Density-matrix bounds for vinylketene (C₄H₄O) as it twists about C2–C3, (6e, 5o)

The model geometry is planar Cs, with these bond lengths in Å: C1–O 1.16; C1–C2 1.30; C2–C3 1.45; C3–C4 1.33; C2–H1 1.08; C3–H2 1.08; C4–H3 1.08; C4–H4 1.08. Angles: O–C1–C2 180°, C1–C2–C3 124°, C4–C3–C2 124°, H1–C2–C3 118°, H2–C3–C2 116°, H3–C4–C3 121°, H4–C4–C3 122°. Dihedrals: C1–C2–C3–C4 180°, H3–C4–C3–C2 180°. From there the two halves turn rigidly about C2–C3, until the dihedral C1–C2–C3–C4 is θ = 0°, 30°, 60°, 90°, 120°, 150° and 180°. At each point H is the Coulomb Hamiltonian of 6 electrons in the 5 natural orbitals of a singlet CASSCF/6-31G solution, with 15 inner orbitals kept full. This finite model is defined by its integrals in double precision, and its lower bounds say nothing about the continuum.

Orbitals at 180° (main atomic weights):
1: π(C1–O); O 2p 76%, C1 2p 23%
2: π(C1–C2, C2–C3); C2 2p 54%, C1 2p 18%
3: π(C3–C4); C4 2p 48%, C3 2p 33%
4: π*(C3–C4); C4 2p 43%, C3 2p 35%
5: π*(C–O, C–C); C2 2p 37%, C1 2p 35%

E(θ) is H's lowest singlet eigenvalue, in millihartree (mEh) from −228.501 hartree. The correlation energy will mean its depth below the restricted Hartree–Fock solution of H that is reached from Φ, the closed-shell determinant of these orbitals with most weight in that state. How do the lower bounds hold up along this path, and do MP2 or coupled cluster fall below them?

Energy bounds are rounded outwards (lower ones down, upper ones up), and MP2, CCSD and CCSD(T) energies towards E. The bounds' gaps, and the percentages that follow, come from the printed numbers, and are rounded up where marked ≤.

⟨H⟩ is linear in the one- and two-electron density matrices (the moments), so its minimum under conditions that every state obeys is a lower bound, here certified in interval arithmetic. The minimizing moments are called the optimum. With annihilators a, occupations n = a†a and their total N, ⟨B†B⟩ ≥ 0 for any linear combination B of monomials aa (D), a†a† (Q) or a†a (G). For aaa (T1) or a†aa (T2), the three-electron terms cancel in ⟨B†B + BB†⟩ ≥ 0. The moments are spin-invariant, and obey the sum rules ⟨X(N − 6)⟩ = ⟨XS_z⟩ = 0 for X = 1 or a†a.

Full CI gives the trial state Ψ, which is numerically exact, so the gaps below are the lower bounds' own slack.
θ | natural occupations | weight of Φ | correlation energy | E ≤
0° | 2.00 1.95 1.90 0.10 0.06 | 0.92 | 56.4 | −53.499
30° | 2.00 1.95 1.90 0.10 0.06 | 0.92 | 56.2 | −53.347
60° | 2.00 1.94 1.91 0.09 0.06 | 0.92 | 56.7 | −51.695
90° | 2.00 1.94 1.91 0.09 0.06 | 0.92 | 57.7 | −49.522
120° | 2.00 1.94 1.90 0.10 0.06 | 0.92 | 57.2 | −50.028
150° | 2.00 1.95 1.90 0.10 0.06 | 0.92 | 56.1 | −53.789
180° | 2.00 1.95 1.90 0.10 0.05 | 0.92 | 55.8 | −56.197

Lower bounds, with each gap as a share of the correlation energy:
θ | DQ | DQG | DQG+T1 | DQG+T1+T2
0° | −84.9 (56%) | −55.413 (3.4%) | −53.686 (0.33%) | −53.502 (0.0053%)
30° | −83.8 (54%) | −54.929 (2.8%) | −53.515 (0.30%) | −53.350 (0.0053%)
60° | −79.3 (49%) | −52.313 (1.1%) | −51.805 (0.19%) | −51.697 (≤ 0.0036%)
90° | −73.5 (42%) | −49.649 (0.22%) | −49.588 (0.11%) | −49.525 (0.0052%)
120° | −71.2 (37%) | −50.493 (0.81%) | −50.106 (0.14%) | −50.029 (≤ 0.0018%)
150° | −74.7 (37%) | −55.173 (2.5%) | −53.892 (0.18%) | −53.791 (≤ 0.0036%)
180° | −77.7 (39%) | −57.976 (3.2%) | −56.314 (0.21%) | −56.199 (≤ 0.0036%)
mean seconds | 0.02 | 0.04 | 0.06 | 0.3

Next is the DQG optimum, uncertified. An eigenvalue is the least value of a condition's mean square over B with coefficients of norm 1 (– if above −10⁻⁵).
θ | DQG gap | largest difference from Ψ's occupations | T1 eigenvalue | T2 eigenvalue | gap closed by T1
0° | 1.914 | 0.0033 | −0.0070 | −0.011 | 90%
30° | 1.582 | 0.0027 | −0.0072 | −0.012 | 89%
60° | 0.618 | 0.0014 | −0.0050 | −0.0080 | 82%
90° | 0.127 | 0.0004 | −0.023 | −0.044 | 48%
120° | 0.465 | 0.0011 | −0.0035 | −0.0057 | 83%
150° | 1.384 | 0.0027 | −0.0062 | −0.010 | 93%
180° | 1.779 | 0.0031 | −0.0067 | −0.011 | 93%

At 0°, where the DQG gap is largest in mEh, Ψ has the leading weights |22200⟩ 0.923, |22020⟩ 0.036, |21111⟩ 0.013 (digits are occupations of that point's natural orbitals, in order). The DQG optimum violates T2, for example on orbitals 2 [π(C1–C2, C2–C3)], 4 [π*(C3–C4)] and 5 [π*(C–O, C–C)]. Take B₁ = a†₂↓a₄↑a₂↑ and B₂ = a†₅↓a₅↑a₄↑ (braces are anticommutators).
rounded mean of | Ψ | DQG
{B₁†, B₁} = n₂↑(1−n₂↓)n₄↑ + (1−n₂↑)n₂↓(1−n₄↑) = n₂↓ − n₂↑n₂↓ + n₂↑n₄↑ − n₂↓n₄↑ | 0.0058 | 0.0010
{B₂†, B₂} = n₄↑n₅↑(1−n₅↓) + (1−n₄↑)(1−n₅↑)n₅↓ | 0.0014 | 0.0007
{B₁†, B₂} = −[n₄↑ + (1−n₄↑)]a†₂↑a†₅↓a₅↑a₂↓ = −a†₂↑a†₅↓a₅↑a₂↓ | −0.0020 | −0.0033
In the last column the cross term's size exceeds the Cauchy–Schwarz limit √(0.0010×0.0007) = 0.0008. For B = B₁ + B₂, ⟨B†B + BB†⟩ = 0.0010 + 0.0007 − 2×0.0033 = −0.0049, against 0.0032 in Ψ. Alone, this 2×2 block gives E ≥ −55.099, closing 16% of the gap.

That optimum also violates T1, for example on orbitals 2 [π(C1–C2, C2–C3)], 4 [π*(C3–C4)] and 5 [π*(C–O, C–C)]. Take B₁ = a₅↓a₄↑a₂↑ and B₂ = a₅↑a₄↑a₂↓.
rounded mean of | Ψ | DQG
{B₁†, B₁} = n₂↑n₄↑n₅↓ + (1−n₂↑)(1−n₄↑)(1−n₅↓) = 1 − n₂↑ − n₄↑ − n₅↓ + n₂↑n₄↑ + n₂↑n₅↓ + n₄↑n₅↓ | 0.0066 | 0.0017
{B₂†, B₂} = n₂↓n₄↑n₅↑ + (1−n₂↓)(1−n₄↑)(1−n₅↑) | 0.0014 | 0.0009
{B₁†, B₂} = [n₄↑ + (1−n₄↑)]a†₂↑a†₅↓a₅↑a₂↓ = a†₂↑a†₅↓a₅↑a₂↓ | 0.0020 | 0.0033
In the last column the cross term's size exceeds the Cauchy–Schwarz limit √(0.0017×0.0009) = 0.0012. For B = B₁ − B₂, ⟨B†B + BB†⟩ = 0.0017 + 0.0009 − 2×0.0033 = −0.0040, against 0.0040 in Ψ. Alone, this 2×2 block gives E ≥ −55.280, closing 6.9% of the gap.

At 90°, Ψ has the leading weights |22200⟩ 0.923, |22020⟩ 0.045, |20202⟩ 0.027. The DQG optimum violates T1, for example on orbitals 2 [π(C1–C2)], 3 [π(C3–C4)] and 4 [π*(C3–C4)]. Take B₁ = a₃↓a₃↑a₂↑ and B₂ = a₄↓a₄↑a₂↑.
rounded mean of | Ψ | DQG
{B₁†, B₁} = n₂↑n₃↑n₃↓ + (1−n₂↑)(1−n₃↑)(1−n₃↓) = 1 − n₂↑ − n₃↑ − n₃↓ + n₂↑n₃↑ + n₂↑n₃↓ + n₃↑n₃↓ | 0.927 | 0.977
{B₂†, B₂} = n₂↑n₄↑n₄↓ + (1−n₂↑)(1−n₄↑)(1−n₄↓) | 0.073 | 0.022
{B₁†, B₂} = [n₂↑ + (1−n₂↑)]a†₃↑a†₃↓a₄↓a₄↑ = a†₃↑a†₃↓a₄↓a₄↑ | −0.211 | −0.211
In the last column the cross term's size exceeds the Cauchy–Schwarz limit √(0.977×0.022) = 0.147. For B = B₁ + 4B₂, ⟨B†B + BB†⟩ = 0.977 + 16×0.022 − 8×0.211 = −0.359, against 0.407 in Ψ. Alone, this 2×2 block gives E ≥ −49.640, closing 7.1% of the gap.

At 180°, Ψ has the leading weights |22200⟩ 0.923, |22020⟩ 0.036, |21111⟩ 0.014. The DQG optimum violates T2, for example on orbitals 2 [π(C1–C2, C2–C3)], 4 [π*(C3–C4)] and 5 [π*(C–O, C–C)]. Take B₁ = a†₂↓a₄↑a₂↑ and B₂ = a†₅↓a₅↑a₄↑.
rounded mean of | Ψ | DQG
{B₁†, B₁} = n₂↑(1−n₂↓)n₄↑ + (1−n₂↑)n₂↓(1−n₄↑) = n₂↓ − n₂↑n₂↓ + n₂↑n₄↑ − n₂↓n₄↑ | 0.0064 | 0.0014
{B₂†, B₂} = n₄↑n₅↑(1−n₅↓) + (1−n₄↑)(1−n₅↑)n₅↓ | 0.0010 | 0.0002
{B₁†, B₂} = −[n₄↑ + (1−n₄↑)]a†₂↑a†₅↓a₅↑a₂↓ = −a†₂↑a†₅↓a₅↑a₂↓ | −0.0019 | −0.0031
In the last column the cross term's size exceeds the Cauchy–Schwarz limit √(0.0014×0.0002) = 0.0005. For B = B₁ + B₂, ⟨B†B + BB†⟩ = 0.0014 + 0.0002 − 2×0.0031 = −0.0046, against 0.0036 in Ψ. Alone, this 2×2 block gives E ≥ −57.656, closing 18% of the gap.

That optimum also violates T1, for example on orbitals 2 [π(C1–C2, C2–C3)], 4 [π*(C3–C4)] and 5 [π*(C–O, C–C)]. Take B₁ = a₅↓a₄↑a₂↑ and B₂ = a₅↑a₄↑a₂↓.
rounded mean of | Ψ | DQG
{B₁†, B₁} = n₂↑n₄↑n₅↓ + (1−n₂↑)(1−n₄↑)(1−n₅↓) = 1 − n₂↑ − n₄↑ − n₅↓ + n₂↑n₄↑ + n₂↑n₅↓ + n₄↑n₅↓ | 0.0071 | 0.0018
{B₂†, B₂} = n₂↓n₄↑n₅↑ + (1−n₂↓)(1−n₄↑)(1−n₅↑) | 0.0010 | 0.0008
{B₁†, B₂} = [n₄↑ + (1−n₄↑)]a†₂↑a†₅↓a₅↑a₂↓ = a†₂↑a†₅↓a₅↑a₂↓ | 0.0019 | 0.0031
In the last column the cross term's size exceeds the Cauchy–Schwarz limit √(0.0018×0.0008) = 0.0012. For B = B₁ − B₂, ⟨B†B + BB†⟩ = 0.0018 + 0.0008 − 2×0.0031 = −0.0036, against 0.0043 in Ψ. Alone, this 2×2 block gives E ≥ −57.859, closing 6.6% of the gap.

MP2, CCSD (iterated from the CISD amplitudes) and CCSD(T) are floating-point values for the same H, on the restricted Hartree–Fock solution that Φ relaxes to.
θ | HOMO–LUMO gap (hartree) | MP2 | CCSD | CCSD(T)
0° | 0.49 | −30.0 | −53.300 | −53.442
30° | 0.51 | −29.9 | −53.150 | −53.284
60° | 0.55 | −27.9 | −51.564 | −51.645
90° | 0.58 | −25.1 | −49.483 | −49.504
120° | 0.54 | −25.7 | −49.928 | −49.994
150° | 0.51 | −30.0 | −53.623 | −53.745
180° | 0.50 | −32.6 | −56.032 | −56.163
All the values shown lie above the upper bounds, and so above E.

One point's lower bound and another's upper bound enclose E(90°) − E(180°), which the trial energies put at 6.675.
conditions | at least | at most | width over that
DQG | −49.649 − (−56.197) = 6.548 | −49.522 − (−57.976) = 8.454 | 29%
DQG+T1 | −49.588 − (−56.197) = 6.609 | −49.522 − (−56.314) = 6.792 | 2.7%
DQG+T1+T2 | −49.525 − (−56.197) = 6.672 | −49.522 − (−56.199) = 6.677 | 0.075%
DQG proves that 180° is the lowest of these points in this orbital space, whereas DQ cannot rule out 0°, 30°, 60°, 90°, 120° or 150°.